Ground-state phase diagram of the Ising model on the chain

The infinite chain has a site at every integer x, and R is the distance between two sites. Each site has a spin σ = ±1, and H = Σ J σᵢσⱼ, counting each pair once, with couplings labelled by symmetry class.

class | R² | example | pairs per site
1 | 1 | 0 to 1 | 1
3 | 9 | 0 to 3 | 1
4 | 16 | −3 to 1 | 1
6 | 36 | −4 to 2 | 1

Bound the ground-state energy per site, E₀, for all real J₁, J₃, J₄ and J₆.

With spatial averages C = ⟨σᵢσⱼ⟩, the energy per site is E = J₁C₁ + J₃C₃ + J₄C₄ + J₆C₆. An inequality that holds in every state of a small cluster can be averaged over all the cluster's symmetry images. That makes it a linear constraint on these moments in any configuration, periodic or not. Below, a, b, c, … are the values on a cluster's sites, in order, and brackets give the classes of their pairs.

On the straight row a at −3, b at 0, c at 1 [bc in class 1; ab in 3; ac in 4], ⟨(a−b+c)²⟩ = 3 − 2C₁ − 2C₃ + 2C₄ ≥ 1, as the sum is odd, so L₁ = 1 − C₁ − C₃ + C₄ ≥ 0.
On the sites of L₁, (a+b−c)² ≥ 1 gives L₂ = 1 − C₁ + C₃ − C₄ ≥ 0.
On the straight row a at −3, b at 0, c at 3 [ab, bc in 3; ac in 6], (a−b+c)² ≥ 1 gives L₃ = 1 − 2C₃ + C₆ ≥ 0.
On the sites of L₃, (a+b+c)² ≥ 1 gives L₄ = 1 + 2C₃ + C₆ ≥ 0.
On the sites of L₁, (b+c−a)² ≥ 1 gives L₅ = 1 + C₁ − C₃ − C₄ ≥ 0.
On the sites of L₁, (a+b+c)² ≥ 1 gives L₆ = 1 + C₁ + C₃ + C₄ ≥ 0.
On the straight row a at 2, b at 1, c at 0, d at −1 [ab, bc, cd in 1; da in 3], one of a = b, b = c, c = d, d ≠ a must fail. Their failure rates obey 3(1 − C₁)/2 + (1 + C₃)/2 ≥ 1, or L₇ = 2 − 3C₁ + C₃ ≥ 0.
On the straight row a at 0, b at 1, c at 2, d at −4 [ab, bc in 1; da in 4; cd in 6], one of a = b, b = c, c = d, d ≠ a must fail. Their failure rates obey 2(1 − C₁)/2 + (1 − C₆)/2 + (1 + C₄)/2 ≥ 1, or L₈ = 2 − 2C₁ + C₄ − C₆ ≥ 0.
On the straight row a at 2, b at −4, c at 0, d at 1 [cd, da in 1; bc in 4; ab in 6], one of a = b, b ≠ c, c ≠ d, d ≠ a must fail. Their failure rates obey (1 − C₆)/2 + (1 + C₄)/2 + 2(1 + C₁)/2 ≥ 1, or L₉ = 2 + 2C₁ + C₄ − C₆ ≥ 0.
On the straight row a at 2, b at −1, c at 0, d at 1 [bc, cd, da in 1; ab in 3], one of a = b, b ≠ c, c ≠ d, d ≠ a must fail. Their failure rates obey (1 − C₃)/2 + 3(1 + C₁)/2 ≥ 1, or L₁₀ = 2 + 3C₁ − C₃ ≥ 0.
On the straight row a at 6, b at 0, c at −6, d at −2, e at 2 [cd, de, ea in 4; ab, bc in 6], one of a = b, b = c, c ≠ d, d ≠ e, e ≠ a must fail. Their failure rates obey 2(1 − C₆)/2 + 3(1 + C₄)/2 ≥ 1, or L₁₁ = 3 + 3C₄ − 2C₆ ≥ 0.
On the straight row a at 0, b at −4, c at 2, d at −2, e at 4 [ab, cd, ea in 4; bc, de in 6], one of a ≠ b, b ≠ c, c ≠ d, d ≠ e, e ≠ a must fail. Their failure rates obey 3(1 + C₄)/2 + 2(1 + C₆)/2 ≥ 1, or L₁₂ = 3 + 3C₄ + 2C₆ ≥ 0.
On the straight row a at −2, b at −1, c at 0, d at 2, e at 3, f at 4, add these lines, whose means follow the arrows:
  −2(ab + bc + de + ef) → −8C₁
  −2(bd + ce) → −4C₃
  3(ad + cf) + 2be → 8C₄
  −6af → −6C₆
  2cd − (ac + df) → 0, in a further class 2, with R² = 4
Over 2⁶ states the least sum is −10, so L₁₃ = 5 − 4C₁ − 2C₃ + 4C₄ − 3C₆ ≥ 0.
On the sites of L₁₃, add:
  2(ab + bc + de + ef) → 8C₁
  2(bd + ce) → 4C₃
  3(ad + cf) + 2be → 8C₄
  −6af → −6C₆
  2cd − (ac + df) → 0, in class 2
Over 2⁶ states the least sum is −10, so L₁₄ = 5 + 4C₁ + 2C₃ + 4C₄ − 3C₆ ≥ 0.
On the straight row a at −2, b at −1, c at 0, d at 1, e at 2, f at 3, g at 4, add:
  −(ab + bc + cd + de + ef + fg) → −6C₁
  ad + be + cf + dg → 4C₃
  −(ae + bf + cg) → −3C₄
  ag → C₆
Over 2⁷ states the least sum is −4, so L₁₅ = 4 − 6C₁ + 4C₃ − 3C₄ + C₆ ≥ 0.
On the sites of L₁₅, add:
  ab + bc + cd + de + ef + fg → 6C₁
  −(ad + be + cf + dg) → −4C₃
  −(ae + bf + cg) → −3C₄
  ag → C₆
Over 2⁷ states the least sum is −4, so L₁₆ = 4 + 6C₁ − 4C₃ − 3C₄ + C₆ ≥ 0.

These, with the obvious 1 − C₆ ≥ 0, enclose a polytope with 11 vertices. As E is linear, its least value at a vertex bounds E₀ from below.

vertex | k with Lₖ = 0 | C₁ | C₃ | C₄ | C₆ | E
I | 1, 2, 3, 5, 7, 8, 13, 15 | 1 | 1 | 1 | 1 | J₁ + J₃ + J₄ + J₆
II | 2, 4, 5, 6, 9, 10, 14, 16 | −1 | −1 | 1 | 1 | J₄ + J₆ − J₁ − J₃
III | 1, 3, 5, 9, 10, 11, 13, 16 | −1/3 | 1 | −1/3 | 1 | (3J₃ + 3J₆ − J₁ − J₄)/3
IV | 2, 3, 4, 5, 15, 16 | 0 | 0 | 1 | −1 | J₄ − J₆
V | 8, 11, 13 | 1/3 | −1/3 | −1/3 | 1 | (J₁ − J₃ − J₄ + 3J₆)/3
VI | 2, 4, 6, 7, 8, 11, 14, 15 | 1/3 | −1 | −1/3 | 1 | (J₁ − 3J₃ − J₄ + 3J₆)/3
VII | 9, 11, 14 | −1/3 | 1/3 | −1/3 | 1 | (J₃ + 3J₆ − J₁ − J₄)/3
VIII | 1, 4, 6, 7, 8, 11, 12, 13 | 1/2 | −1/2 | −1 | 0 | (J₁ − J₃ − 2J₄)/2
IX | 1, 3, 6, 9, 10, 11, 12, 14 | −1/2 | 1/2 | −1 | 0 | (J₃ − J₁ − 2J₄)/2
X | 1, 3, 4, 7, 12, 15 | 2/3 | 0 | −1/3 | −1 | (2J₁ − J₄ − 3J₆)/3
XI | 3, 4, 6, 10, 12, 16 | −2/3 | 0 | −1/3 | −1 | (−2J₁ − J₄ − 3J₆)/3

Periodic structures realize these:
I: σ = +1 everywhere.
II: σ = −1 only where x ≡ 0 mod 2 (2-site cell).
III: σ = +1 only where x ≡ 0 mod 3 (3-site cell).
IV: σ = −1 only where x ≡ 0, 1 mod 4 (4-site cell).
V: σ = −1 only where x ≡ 0, 1 mod 6 (6-site cell).
VI: σ = −1 only where x ≡ 0, 1, 2 mod 6 (6-site cell).
VII: σ = −1 only where x ≡ 0, 1, 3 mod 6 (6-site cell).
VIII: σ = −1 only where x ≡ 0, 1, 2, 3 mod 8 (8-site cell).
IX: σ = −1 only where x ≡ 0, 1, 3, 6 mod 8 (8-site cell).
X: σ = −1 only where x ≡ 0, 1, 2, 3, 4, 5 mod 12 (12-site cell).
XI: σ = −1 only where x ≡ 0, 1, 3, 5, 8, 10 mod 12 (12-site cell).

As all 11 are realized, the bound is always exact. A realized vertex is a ground state wherever no adjacent vertex (in brackets) is lower, for example:
IX: 4J₄ + 2J₆ ≥ J₁ + 3J₃ (II), J₁ + 3J₃ + 4J₄ + 6J₆ ≥ 0 (III), 5J₁ + 4J₄ + 6J₆ ≥ 9J₃ (VI), J₁ + 4J₄ + 6J₆ ≥ J₃ (VII), J₁ ≥ J₃ (VIII), 7J₁ + 4J₄ ≥ 3J₃ + 6J₆ (X), 4J₄ ≥ J₁ + 3J₃ + 6J₆ (XI).
X: J₁ + 3J₃ + 4J₄ + 6J₆ ≥ 0 (I), 2J₄ ≥ J₁ (IV), 6J₆ ≥ J₁ + 3J₃ (VI), 6J₆ ≥ J₁ + 3J₃ + 4J₄ (VIII), 3J₃ + 6J₆ ≥ 7J₁ + 4J₄ (IX), J₁ ≤ 0 (XI).
XI: 4J₄ + 6J₆ ≥ J₁ + 3J₃ (II), J₁ + 3J₃ + 6J₆ ≥ 0 (III), J₁ + 2J₄ ≥ 0 (IV), 7J₁ + 6J₆ ≥ 3J₃ + 4J₄ (VIII), J₁ + 3J₃ + 6J₆ ≥ 4J₄ (IX), J₁ ≥ 0 (X).

The last table starts from the box in which each moment has its own range, and admits the Lₖ by cluster size. It counts the region's vertices and those that a structure realizes. The searches whose results were kept took 0.4 s.

inequalities | vertices | realized | relative volume
none | 16 | 2 | 6.61
up to 3 sites | 8 | 3 | 1.38
up to 4 sites | 13 | 9 | 1.13
up to 5 sites | 13 | 9 | 1.08
up to 6 sites | 13 | 11 | 1.06
up to 7 sites | 11 | 11 | 1.00